Building a superpotential for an attractive power law in four dimensions, one function at a time

In the continuum in four dimensions, H = −∇² + V(r) (ħ = 1, mass ½), with V(r) = −1/r^(3/2). Bound the lowest level E with ℓ = 0 and with ℓ = 2 by factorizing H. Errors are relative to the binding energy.

Bounds are rounded outwards (lower ones down, upper ones up). Errors come from the printed numbers, unless stated otherwise.

For ℓ = 0 and any φ(r), let A = d/dr − 3/(2r) + φ. On reduced radial functions H = A†A + L, where L = V + φ′ + 3φ/r − φ², so E ≥ inf L (Barta), as A†A ≥ 0. If the solution of Au = 0 has a finite norm and energy, it gives the upper bound ⟨L⟩. Maximizing inf L is a convex problem. Of 28 candidate terms, each step adds the one that does best and can be rounded and proved in interval arithmetic, with near ties going to the shorter formula. A few of the others, picked by rank, are compared with it, using unrounded and uncertified optima. The tables give each step's bounds, L at a few radii, and the time to round and prove the lower bound. Errors are measured from the middle of the node count's interval.

1. Alone, 1/√r leaves an error of 56%. Using 1/r^(3/4) instead would make it 3.5 times as large, and using 1/r instead would make it 8.9 times as large. With φ = 0.6/√r, L = 0.5/r^(3/2) − 0.36/r ≥ −0.0277, tightest at r ≈ 4.3. Here u = r^(3/2) exp(−1.2√r).
2. Adding r/√(25 + r²) removes 91% of the error. That gain would be 95% as large with r e^(−0.05r), 87% with r e^(−0.0025r²) and under 1% with 1/r. With φ = 0.47/√r + 0.065r/√(25 + r²), L = 0.175/r^(3/2) − 0.2209/r + 0.26/√(25 + r²) − 0.0611√r/√(25 + r²) − 0.004225r²/(25 + r²) − 0.065r²/(25 + r²)^(3/2) ≥ −0.01867, tightest at r ≈ 1.8 and 8.9. Here u = r^(3/2) exp(−0.94√r − 0.065√(25 + r²)).
3. Adding r e^(−0.01r²) removes 54% of the error. That gain would be 82% as large with r/(100 + r²), 38% with e^(−0.5r) and under 1% with 1/r. With φ = 0.471/√r + 0.074r/√(25 + r²) − 0.00169r e^(−0.01r²), φ′ = −0.2355/r^(3/2) + 1.85/(25 + r²)^(3/2) + 0.0000338(r² − 50)e^(−0.01r²) and L ≥ −0.0182, tightest at r ≈ 2.0, 7.6 and 17.
4. Adding a constant removes 50% of the error. That gain would be 55% as large with 1/(2 + r). With φ = 0.405/√r + 0.0324r/√(25 + r²) − 0.0013r e^(−0.01r²) + 0.0555, φ′ = −0.2025/r^(3/2) + 0.81/(25 + r²)^(3/2) + 0.000026(r² − 50)e^(−0.01r²) and L ≥ −0.018, tightest at r ≈ 6.6 and 18.
5. Adding 1/(5 + r) removes 86% of the error. That gain would be 98% as large with e^(−0.05r). With φ = 0.401/√r − 0.009r/√(25 + r²) − 0.00015r e^(−0.01r²) + 0.1052 − 0.2382/(5 + r), φ′ = −0.2005/r^(3/2) − 0.225/(25 + r²)^(3/2) + 0.000003(r² − 50)e^(−0.01r²) + 0.2382/(5 + r)² and L ≥ −0.017829, tightest at r ≈ 1.2, 4.7 and 13.

A validated node count gives −0.017800503 < E < −0.017800502.
step | lower | error | upper | error | L(1) | L(4.4) | L(8.6) | L(15) | L(30) | time
1 | −0.0277 | 56% | −0.0164 | 7.9% | 0.1400 | −0.0276 | −0.0220 | −0.0154 | −0.0090 | 6 ms
2 | −0.01867 | 4.9% | −0.017774 | 0.15% | −0.00755 | −0.01755 | −0.01866 | −0.01774 | −0.01494 | 30 ms
3 | −0.0182 | 2.2% | −0.017790 | 0.059% | −0.00577 | −0.01766 | −0.01817 | −0.01812 | −0.01683 | 50 ms
4 | −0.018 | 1.1% | −0.01779991 | 0.0033% | −0.01770 | −0.01771 | −0.01789 | −0.01789 | −0.01720 | 80 ms
5 | −0.017829 | 0.16% | −0.01780020 | 0.0017% | −0.017807 | −0.017827 | −0.017817 | −0.017824 | −0.017327 | 0.1 s

Refitting without one term multiplies the final unrounded error by ∞ (1/√r), 1.8 (r/√(25 + r²)), 1.5 (r e^(−0.01r²)), 13 (a constant) and 6.8 (1/(5 + r)). At step 5 the dual optimum (uncertified), the lowest-energy distribution that these terms can't rule out, puts probabilities 0.028, 0.437 and 0.535 at r ≈ 1.23, 4.94 and 13.5. Its ⟨r⟩ ≈ 9.42 and ⟨V⟩ ≈ −0.0711 compare with the true 9.72 and −0.0712.

For ℓ = 2, L = V + φ′ + 7φ/r − φ².

1. Alone, 1/√r leaves an error of 20%. Using 1/r^(3/4) instead would make it 2.6 times as large, and using 1/r instead would make it 4.7 times as large. With φ = 0.23/√r, L = 0.495/r^(3/2) − 0.0529/r ≥ −0.0000896, tightest at r ≈ 200. Here u = r^(7/2) exp(−0.46√r).
2. Adding r/√(40000 + r²) removes 94% of the error. That gain would be 99.7% as large with r e^(−0.002r). With φ = 0.181/√r + 0.00424r/√(40000 + r²), L = 0.1765/r^(3/2) − 0.032761/r + 0.03392/√(40000 + r²) − 0.00153488√r/√(40000 + r²) − 0.0000179776r²/(40000 + r²) − 0.00424r²/(40000 + r²)^(3/2) ≥ −0.00007549, tightest at r ≈ 98 and 300. Here u = r^(7/2) exp(−0.362√r − 0.00424√(40000 + r²)).
3. Adding e^(−0.01r) removes 59% of the error. That gain would be 99% as large with r/√(1000000 + r²). With φ = 0.16/√r + 0.0055r/√(40000 + r²) + 0.00454e^(−0.01r), φ′ = −0.08/r^(3/2) + 220/(40000 + r²)^(3/2) − 0.0000454e^(−0.01r) and L ≥ −0.00007497, tightest at r ≈ 150 and 340.

A validated node count gives −0.00007461514 < E < −0.00007461513.
step | lower | error | upper | error | L(70) | L(170) | L(270) | L(400) | L(700) | time
1 | −0.0000896 | 20% | −0.0000720 | 3.5% | 0.0000895 | −0.0000879 | −0.0000844 | −0.0000704 | −0.0000488 | 10 ms
2 | −0.00007549 | 1.2% | −0.000074592 | 0.031% | −0.00007132 | −0.00007442 | −0.00007542 | −0.00007460 | −0.00006846 | 40 ms
3 | −0.00007497 | 0.48% | −0.0000746093 | 0.0078% | −0.00006199 | −0.00007491 | −0.00007489 | −0.00007489 | −0.00007298 | 70 ms

At step 3 the dual optimum (uncertified), the lowest-energy distribution that these terms can't rule out, puts probabilities 0.3367 and 0.6633 at r ≈ 141.4 and 352.4. Its ⟨r⟩ ≈ 281 and ⟨V⟩ ≈ −0.000301 compare with the true 283 and −0.000298.

These factorizations alone put the excitation energy between 0.017725 and 0.017755.